Moment hierarchy for a compass–Heisenberg-type model on an eight-coordinated hexagonal net, K = (1, 1), J = −0.1

Spins 1/2 with Pauli matrices σ = (X, Y, Z) sit on an infinite eight-coordinated hexagonal net. Its 3D cell has six sites (A1 to A6), and A2(0,0,1) is A2 shifted by (0,0,1) cells. Each cell's 24 bonds form two symmetry classes:
class 1, K₁ = 1: x-bonds A1–A2, A1–A2(0,0,1), A1–A6(−1,0,0), A1–A6(−1,0,1), A2–A3, A2–A3(0,0,−1), A3–A4(−1,0,0), A3–A4(−1,0,1), A4–A5, A4–A5(0,0,−1), A5–A6, A5–A6(0,0,1) (making one-dimensional strands)
class 2, K₂ = 1: y-bonds A1–A3(1,1,0), A1–A5, A2–A4, A2–A6(−1,−1,0), A3–A5(−1,−1,0), A4–A6(−1,−1,0); z-bonds A1–A3(0,1,0), A1–A5(0,1,0), A2–A4(0,1,0), A2–A6, A3–A5, A4–A6(0,−1,0) (making sheets)
H = Σ K σᵞᵢσᵞⱼ + J Σ σᵢ·σⱼ counts each bond once, with J = −0.1. Here γ is the bond's own axis. Bound the ground-state energy per site, e.

Bounds and proved ranges are rounded outwards (lower ends down, upper ends up), and a tiny safety margin can shift even round values. Gaps and percentages come from the printed numbers.

Let k₁, k₂ be the means of ⟨σᵞσᵞ⟩ over each class and c₁, c₂ those of ⟨σ·σ⟩ over each class. Then e = 2k₁ + 2k₂ − 0.2 c₁ − 0.2 c₂. A symmetry that permutes the bonds' axes permutes X, Y and Z with them, by a rotation that includes time reversal if the permutation is odd. One bond is diagonal in Bell states, with levels −0.7, −1.1, 0.9, 0.9. Term by term, e ≥ −4 × 1.1 = −4.4000.

Any state bounds e from above. These repeat a unit along the given cell vectors, perhaps with commuting or disjoint gates on top, so that interval arithmetic can evaluate them on the infinite lattice.
optimized unit | repeated by | e ≤
six unentangled spins | (1,0,0) (0,1,0) (0,0,1) | −2 + 10⁻⁶
six spins with 24 commuting gates exp(−iθSᶻSᶻ), one a bond, in local axes | (1,0,0) (0,1,0) (0,0,1) | −2.1199
one 12-site cluster | (1,2,0) (1,0,0) (0,0,1) | −2.0704
one 12-site cluster joined by three 4-site gates | (1,1,−1) (1,0,0) (0,1,1) | −2.1064

The matrix ⟨P†Q⟩ over any list of operators is positive semidefinite in every state. A ground state averaged over symmetries keeps its energy, so entries can be equated under translations and 24 point operations, and many vanish or coincide by spin symmetries and time reversal. Optimizing over the remaining entries, or moments, is a semidefinite program, whose dual certificate is verified in interval arithmetic. The list is centred on A1, with 1 included, and reach is the sum of an operator's sites' distances from the centre, in bonds. For example, with A1, A2, A5, A3(0,1,0) as sites 0 to 3, the matrix's real part includes
P \ Q | X₀ | X₁ | X₂ | iZ₀Y₂ | iZ₀Y₃
X₀ | 1 | k₁ | ⟨X₀X₂⟩ | k₂ | ⟨Y₀Y₃⟩
X₁ | k₁ | 1 | ⟨X₁X₂⟩ | 0 | 0
X₂ | ⟨X₀X₂⟩ | ⟨X₁X₂⟩ | 1 | −⟨Y₀Y₃⟩ | 0
iZ₀Y₂ | k₂ | 0 | −⟨Y₀Y₃⟩ | 1 | ⟨Y₂Y₃⟩
iZ₀Y₃ | ⟨Y₀Y₃⟩ | 0 | 0 | ⟨Y₂Y₃⟩ | 1

rung | operators added (how many) | moments | e ≥ | relative gap to −2.1199 | uncertified k₁, k₂, c₁, c₂ | seconds
1 | X, Y, Z to reach 1 (27); H's own bond strings to reach 1 (24) | 26 | −2.2077 | 4.1% | −0.91, −0.17, −0.68, 0.89 | <0.1
2 | X, Y, Z to reach 4 (753); H's own bond strings to reach 2 (30) | 893 | −2.2069 | 4.1% | −0.91, −0.17, −0.70, 0.90 | 5
3 | other Pauli strings on bonds to reach 2 (60) | 948 | −2.1333 | 0.63% | −0.94, −0.12, −0.86, 0.96 | 5
4 | other Pauli strings on bonds to reach 4 (516) | 3998 | −2.1326 | 0.60% | −0.94, −0.12, −0.86, 0.96 | 30

Starting from rung 3's −2.1333, each group of operators is either dropped or extended by one shell, and the extensions' gains were used to choose rung 4:
operators | e ≥ if dropped | next reach (how many) | moments | e ≥ if extended
X, Y, Z | −2.2069 | not run | – | –
H's own bond strings | −2.1333 | 3 (186) | 2513 | −2.1333
other Pauli strings on bonds | −2.2069 | 3 (372) | 3014 | −2.1326
Of the extensions that were run, that of other Pauli strings on bonds gains most, 0.0007 or 5.2% of that rung's gap.

Rung 4 raises the −4.4000 found by hand to −2.1326, with a separate certificate that isn't printed. So −2.1326 ≤ e ≤ −2.1199, which is 0.1199 to 0.1326 below the unentangled state's −2. Minimizing and maximizing a mean under rung 3 and e ≤ −2.1199 bounds it too.
symmetry-averaged mean | rung 4, uncertified | best trial state | proved range
k₁ | −0.939 | −0.947 | −0.972 to −0.893
k₂ | −0.118 | −0.105 | −0.154 to −0.081
c₁ | −0.863 | −0.887 | not run
c₂ | 0.957 | 0.971 | 0.873 to 0.984

At other values of J, rung 3 and a state with commuting gates, its repeating unit and angles chosen afresh for each row, give these bounds, beside the rung's uncertified means:
J | e ≥ | e ≤ | relative gap | k₁ | k₂ | c₁ | c₂
−0.7 | −2.4670 | −2.3817 | 3.6% | −0.74 | −0.13 | −0.29 | 0.82
−0.5 | −2.3016 | −2.2649 | 1.6% | −0.85 | −0.13 | −0.55 | 0.88
−0.3 | −2.1947 | −2.1747 | 0.92% | −0.91 | −0.13 | −0.71 | 0.92
0.1 | −2.4208 | −2.3986 | 0.93% | −0.94 | −0.12 | −1.02 | −0.51
0.3 | −3.0622 | −3.0051 | 1.9% | −0.90 | −0.13 | −1.12 | −0.55
0.7 | −4.4699 | −4.2701 | 4.7% | −0.79 | −0.16 | −1.22 | −0.62